A ground-state bootstrap for a spin-½ chain with XZ and YY terms

Each site n ∈ ℤ has a spin ½, with Pauli matrices Xₙ, Yₙ, Zₙ, and

H = Σₙ [XₙZₙ₊₁ + 0.25 YₙYₙ₊₁].

Without a trial state, bound ⟨YₙYₙ₊₁⟩ and the energy per site, e, in every translation-invariant ground state.

Bounds are rounded outwards (lower ones down, upper ones up). Widths and percentages come from the printed bounds.

A ground state is stationary and no local operator A can lower its energy, so ⟨[H, A]⟩ = 0 and ⟨A†[H, A]⟩ ≥ 0. Here

[H, Xₙ] = 2i(Xₙ₋₁Yₙ − 0.25Yₙ₋₁Zₙ − 0.25ZₙYₙ₊₁),
[H, Yₙ] = 2i(−Xₙ₋₁Xₙ + ZₙZₙ₊₁),
[H, Zₙ] = 2i(0.25Yₙ₋₁Xₙ + 0.25XₙYₙ₊₁ − YₙZₙ₊₁).

A semidefinite program over locally translation-invariant density matrices on three spins gives only ⟨YₙYₙ₊₁⟩ ≥ −1. Each line adds one equation, or the real part of one inequality, rescaled and with its strings translated to the origin. It was picked for its gain and brevity, from up to 12 violated ones tried at that step. Its value at the previous optimum and the program's new bound follow. Any last steps that gained almost nothing are left out.
- A = Z₁ − X₂: ⟨3X₁Z₂ − 2Y₁Y₂⟩ ≤ 0 (was 2.00), and now ⟨YₙYₙ₊₁⟩ ≥ −0.819.

Starting afresh from ⟨YₙYₙ₊₁⟩ ≤ 1:
- A = Z₁ + X₂: ⟨5X₁Z₂ + 6Y₁Y₂⟩ ≤ 0 (was 6.00), and now ⟨YₙYₙ₊₁⟩ ≤ 0.582.
- A = Z₁X₂: ⟨Y₁Y₂⟩ ≤ 0 (was 0.58), and now ⟨YₙYₙ₊₁⟩ ≤ 0.001.

Starting afresh from e ≤ 0.844:
- A = Z₁ + 2X₂ − 2iX₁Y₂: ⟨36X₁Z₂ + 17Y₁Y₂ + 12Z₁X₂ + 2Y₁Y₃⟩ ≤ −18 (was 43.75), and now e ≤ −0.276.
- A = Y₁ − iZ₁Z₂: ⟨8X₁Z₂ + Y₁Y₂⟩ ≤ −4 (was −2.17), and now e ≤ −0.425.
- A = Z₁X₂: ⟨Y₁Y₂⟩ ≤ 0 (was 0.60), and now e ≤ −0.499.

The state may be averaged over complex conjugation and over the Pauli strings that commute with H, which settles many equations. With the remaining ones that fit the window (for single strings A within it), and the inequalities of all A on k adjacent spins, the bounds are as follows. Widths are those of e, relative to the estimate |e| ≈ 0.75109 from the trial state below.

spins | k | equations | ⟨YₙYₙ₊₁⟩ | e | width / |e| | time
3 | 2 | 0 | −0.789 to 0.001 | −0.844 to −0.554 | 39% | 0.08 s
4 | 3 | 6 | −0.594 to 0.001 | −0.844 to −0.648 | 26% | 0.2 s
5 | 4 | 18 | −0.544 to −0.247 | −0.790 to −0.687 | 14% | 2 s
6 | 4 | 96 | −0.538 to −0.248 | −0.790 to −0.701 | 12% | 5 s

A matrix-product state of bond dimension 32 has ⟨YₙYₙ₊₁⟩ = −0.5055 and proves e ≤ −0.75109. On six spins:

conditions | ⟨YₙYₙ₊₁⟩
equations only | −0.766 to 0.766
equations, k = 1 | −0.766 to 0.519
equations, k = 2 | −0.609 to 0.001
equations, k = 3 | −0.557 to −0.218
equations, k = 4 | −0.538 to −0.248
e ≤ −0.75109 only | −0.699 to −0.337
equations, k = 4, e ≤ −0.75109 | −0.538 to −0.361

On six spins positivity alone gives e ≥ −0.790, and commutators add nothing to these digits. Without a trial state, the best bounds are −0.538 ≤ ⟨YₙYₙ₊₁⟩ ≤ −0.248 and −0.790 ≤ e ≤ −0.701. They come from the first table's row for six spins. The programs' certificates are not printed.